Local energies of the spin-1 Heisenberg period-three chain with a field along z and biquadratic exchange

Each cell n ∈ ℤ has spins aₙ, bₙ and cₙ of length 1 (ħ = 1), and

H = Σₙ [aₙ·bₙ + 0.5 bₙ·cₙ + 2 cₙ·aₙ₊₁ − aᶻₙ − bᶻₙ − cᶻₙ − 0.25 (aₙ·bₙ)²].

Bound the ground-state energy per cell, e, by Barta's inequality with Jastrow functions.

Bounds are rounded outwards (lower ones down, upper ones and ⟨H⟩ up), but values after ≈ are rounded to the nearest. Gaps come from the printed bounds.

Turning a₁, c₁, b₂, a₃, c₃, b₄, … by π about z leaves no positive off-diagonal element. The ground state is then nonnegative, so for any ψ > 0, e is an average of the local energy Hψ/ψ per cell over configurations, and at least its minimum. For spins of length s and z component m, put ψ = φ Π √binomial(2s, s + m). A step from m to m ± 1 then contributes s ∓ m in place of a square root. A pattern lists the sites in the order a₁, b₁, c₁, a₂, … and repeats. In patterns, +, 0 and − are m = 1, 0 and −1.

For φ = 1 the local energy is 0.25 on +++, −3.75 on ++0, −7.75 on ++−, −1.75 on +0+, −8.75 on +−−, −10.75 on −++ and −11.75 on +−+−+−, and a search of all patterns finds nothing lower than −11.75.

For φ = Πₙ u^((aᶻₙ)² + (bᶻₙ)² + (cᶻₙ)²), lowering aᶻₙ and raising bᶻₙ multiplies φ by u^(−2aᶻₙ + 2bᶻₙ + 2); lowering bᶻₙ and raising cᶻₙ, by u^(−2bᶻₙ + 2cᶻₙ + 2); lowering cᶻₙ and raising aᶻₙ₊₁, by u^(−2cᶻₙ + 2aᶻₙ₊₁ + 2); lowering aᶻₙ twice and raising bᶻₙ twice, by 1 (with the values before the move).

pattern | local energy | at u = 7/5
+++ | 0.25 | 0.2500
++0 | −3.75 | −3.7500
++− | −2.75 − 5u⁻² | −5.3010
+0+ | −1.75 | −1.7500
000 | −0.5 − 3.75u² | −7.8500
+−+−+− | −4.25 − 7.5u⁻² | −8.0765
00+−+0 | −3.125 − 3.25u⁻² − 1.625u² | −7.9682

Each piece of the local energy depends on at most two consecutive spins, so a configuration is a path through overlapping words, and the lowest is a cycle. The table shows a few, including the lowest from a search of them all, the pattern +−+−+−, so e ≥ −1583/196 ≈ −8.0765.

A matrix-product state of bond dimension 32 gives e ≤ −6.027. Each row below optimizes one factor for every product of z components of its type, but for the conserved total, whose factor affects only ⟨H⟩ and is tuned for that. Distances count places in the order above. The factors printed above were simplified, so a row of the same type can do better. A gap is the distance to −6.027 as a fraction of that bound's depth below the infinite-temperature energy of −1/3.

products | factors | e ≥ | gap | some lowest patterns | ⟨H⟩ in ψ | time without ⟨H⟩
one site | 5 | −8.00001 | 35% | 000, +−+−+−, 00+−+0 | −3.942 | 0.01 s
pairs, distance ≤ 1 | 8 | −6.563 | 9.4% | ++−, +−+, −++ | −5.524 | 0.04 s
pairs, distance ≤ 2 | 11 | −6.549 | 9.2% | 00+−+0, ++000++−−, ++000+−+− | −5.632 | 0.09 s
pairs, distance ≤ 3 | 14 | −6.498 | 8.3% | ++0−−0, 00+−+0, +−+−++−+− | −5.769 | 0.5 s
degree ≤ 4, distance ≤ 1 | 17 | −6.275 | 4.4% | ++−, +00, 0+0 | −5.589 | 0.5 s

So local energies and that state give −6.275 ≤ e ≤ −6.027. The lower bound comes from the optimized factors of the row “degree ≤ 4, distance ≤ 1”, by a separate certificate that is not printed. For comparison, locally translation-invariant density matrices on six spins give e ≥ −6.061 (2 s), a gap of 0.034, which is 7.3 times narrower than the 0.248 of local energies. Altogether, with those density matrices, −6.061 ≤ e ≤ −6.027.